A bulk donor with spin–orbit coupling along one axis, in a Zeeman field

In effective atomic units, H = ½p² + 0.6σ_yp_z − σ_z − 1/r, with Pauli matrices σ. Enclose E, the lowest level with L_z = m = 1 and even parity under z → −z combined with σ_z, in the 3D continuum.

Bounds are rounded outwards (lower ones down, upper ones up). Gaps and percentages come from the printed numbers.

Without the attraction, H₀ has the lowest band ½p² − √((0.6p_z)² + 1²). At its minimum the spin lies along the field, and the energy is E₀ = −1.

Absorbing the coupling into a matrix gauge field costs at most 0.36/2, so the diamagnetic inequality at m = 1 gives E ≥ −0.125 − 0.18 − 1 = −1.305. Giving 0.335p² to the attraction puts its lowest level in this sector, n = 2, at −0.125/0.67. Then the band of H₀ − 0.335p² starts at −0.6²/0.66 − 0.33·1²/0.72 = −265/264. Together, E ≥ −1.1904. From above, the trial function r e^(−λr) with nℓ, spin = 2p, ↑ has ⟨H⟩ = 0.5λ² − 0.5λ − 1, and λ = 0.5 gives E ≤ −1.125.

To prove E ≥ ε, show that H − ε has no negative eigenvalue. For a share t of the kinetic energy, write H − ε = [t(p² + λ²)/2 − 1/r] + W. The bracket is diagonal in the Sturmians, which are Coulomb functions with the common exponent λ and ⟨1/r⟩ = 1. Its entries are tλn − 1, with n = radial nodes + ℓ + 1, so only the first few are negative. If W ≥ 0, then W ≥ WP(PWP)⁻¹PW for any projector P (Aronszajn), and with P on a few Sturmians that leaves a finite matrix. For one function φ, with w = ⟨s, Wφ⟩ on each Sturmian s, the determinant changes sign, so that one negative eigenvalue is lifted, if ⟨φ, Wφ⟩ + Σw²/(tλn − 1) < 0. Sturmians left out of a table have w = 0.

Take t = 0.68, λ = 0.7 and ε = −1.174. Then the band of H₀ − 0.34p² starts at −0.6²/0.64 − 0.32·1²/0.72 = −145/144. That is at least ε + tλ²/2 = −1.0074, so W ≥ 0. For the single Sturmian φ with nℓ, spin = 2p, ↑,
  Wφ = [0.448/r + 0.929 + 0.6σ_yp_z − σ_z]φ.
The table has each operator's element between s and φ at λ = 1. By scaling, w is their sum with the weights 0.929/0.7 ≈ 1.32714, 0.6 and −1/0.7 ≈ −1.42857, plus 0.448 for s = φ.
s (nℓ, spin) | overlap | σ_yp_z | σ_z | w | tλn − 1 | w²/(tλn − 1)
2p, ↑ | 2 | 0 | 2 | 0.2451 | −0.048 | −1.252
3p, ↑ | −1 | 0 | −1 | 0.1014 | 0.428 | 0.02402
3d, ↓ | 0 | −1 | 0 | −0.6000 | 0.428 | 0.8411
The last column and ⟨φ, Wφ⟩ = 0.2451 add up to −0.14 < 0. That lifts the bracket's only negative entry, so E ≥ −1.174.

A mixture φ = Σ c·s does better, at t = 0.55, λ = 0.7 and ε = −1.138. Then the band of H₀ − 0.275p² starts at −1. That covers ε + tλ²/2 = −1.00325. With ⟨X⟩ for ⟨s, Xφ⟩ at λ = 0.7,
  w = ⟨s, Wφ⟩ = 0.315·n·c + 0.893⟨1⟩ + 0.6⟨σ_yp_z⟩ − ⟨σ_z⟩.
s (nℓ, spin) | c | ⟨1⟩ | ⟨σ_yp_z⟩ | ⟨σ_z⟩ | w | tλn − 1 | w²/(tλn − 1)
2p, ↑ | 15 | 48.57 | −1.000 | 48.57 | 3.653 | −0.23 | −58.02
3p, ↑ | −4 | −38.571 | 0 | −38.571 | 0.3471 | 0.155 | 0.7773
3d, ↓ | 1 | 4.28571 | −15.0000 | −4.28571 | 0.05785 | 0.155 | 0.022
4p, ↑ | 0 | 9.035 | 0.3162 | 9.035 | −0.7770 | 0.54 | 1.118
4d, ↓ | 0 | −1.7496 | 4.8990 | 1.7496 | −0.3726 | 0.54 | 0.26
4f, ↑ | 0 | 0 | 1.5492 | 0 | 0.9295 | 0.54 | 1.600
Here Σ cw = 53.46 and the last column sums to −54.24. Their total is negative, so E ≥ −1.138.

Now P takes all Sturmians with n ≤ N. The upper bound is Rayleigh–Ritz's in the same shells, with its own λ, and both are checked in interval arithmetic.
N | functions | λ | t | lower | upper | gap/binding | seconds, given λ
2 | 1 | 0.7 | 0.68 | −1.174 | −1.1250 | 0.36 | 0.009
3 | 3 | 0.7 | 0.55 | −1.1364 | −1.1335 | 0.022 | 0.009
4 | 6 | 0.65 | 0.64 | −1.13530 | −1.13463 | 0.0050 | 0.009
6 | 15 | 0.8 | 0.42 | −1.134820 | −1.1348035 | 1.2e-4 | 0.009
8 | 28 | 0.8 | 0.42 | −1.13480899 | −1.134808817 | 1.3e-6 | 0.01
11 | 55 | 0.8 | 0.42 | −1.13480886397 | −1.13480886354 | 3.2e-9 | 0.01
The binding energy obeys 0.13480886354 ≤ E₀ − E ≤ 0.13480886397, and relative gaps use its lower end. The earlier lower bounds fall short of the best upper one by 126% (diamagnetic inequality), 41% (shared kinetic energy), 29% (one-function projection) and 2.4% (mixture).

Perturbation theory from −1/8 adds −1 at first order, and −0.18 (ℓ = 2) at second order. Its total, −1.305, is below the best lower bound by 126% of the binding energy.

Keeping only the lowest angular momenta, at N = 6 and the same λ, with t searched afresh:
max ℓ | its weight in ψ at N = 11 (uncertified) | lower | upper
1 | 0.9885 | −1.184 | −1.1249
2 | 0.0053 | −1.1365 | −1.13386
3 | 0.0061 | −1.13552 | −1.134710
4 | 5.1e-5 | −1.134824 | −1.134796

The best Ritz function's moments (uncertified), with the first trial's in brackets, are ⟨1/r⟩ ≈ 0.268 (0.250), ⟨r⟩ ≈ 4.66 (5.00), ⟨σ_yp_z⟩ ≈ −0.0385 (0) and ⟨σ_z⟩ ≈ 0.989 (1.00).

Other levels, bounded the same way:
sector | level | lower | upper | level − E ≥ | ≤
m = 0, even parity | 1 | −1.54489 | −1.54488 | −0.41009 | −0.41007
m = 0, odd parity | 1 | −1.16364 | −1.16362 | −0.02884 | −0.02881
m = 1, odd parity | 1 | −1.06648 | −1.06646 | 0.06832 | 0.06835

The sector's lowest level of H + gσ_z is concave in g, and its slope is the mean ⟨σ_z⟩. So the chords between lower bounds at ±g and E ≤ −1.13480886354 enclose that mean.
g | lower at g | lower at −g | mean ≥ | ≤
0.3 | −0.83953758334 | −1.43239504741 | 0.9842 | 0.9920
0.03 | −1.10513942756 | −1.16449908457 | 0.98898 | 0.98968
0.003 | −1.13184095173 | −1.13777698383 | 0.989303 | 0.989374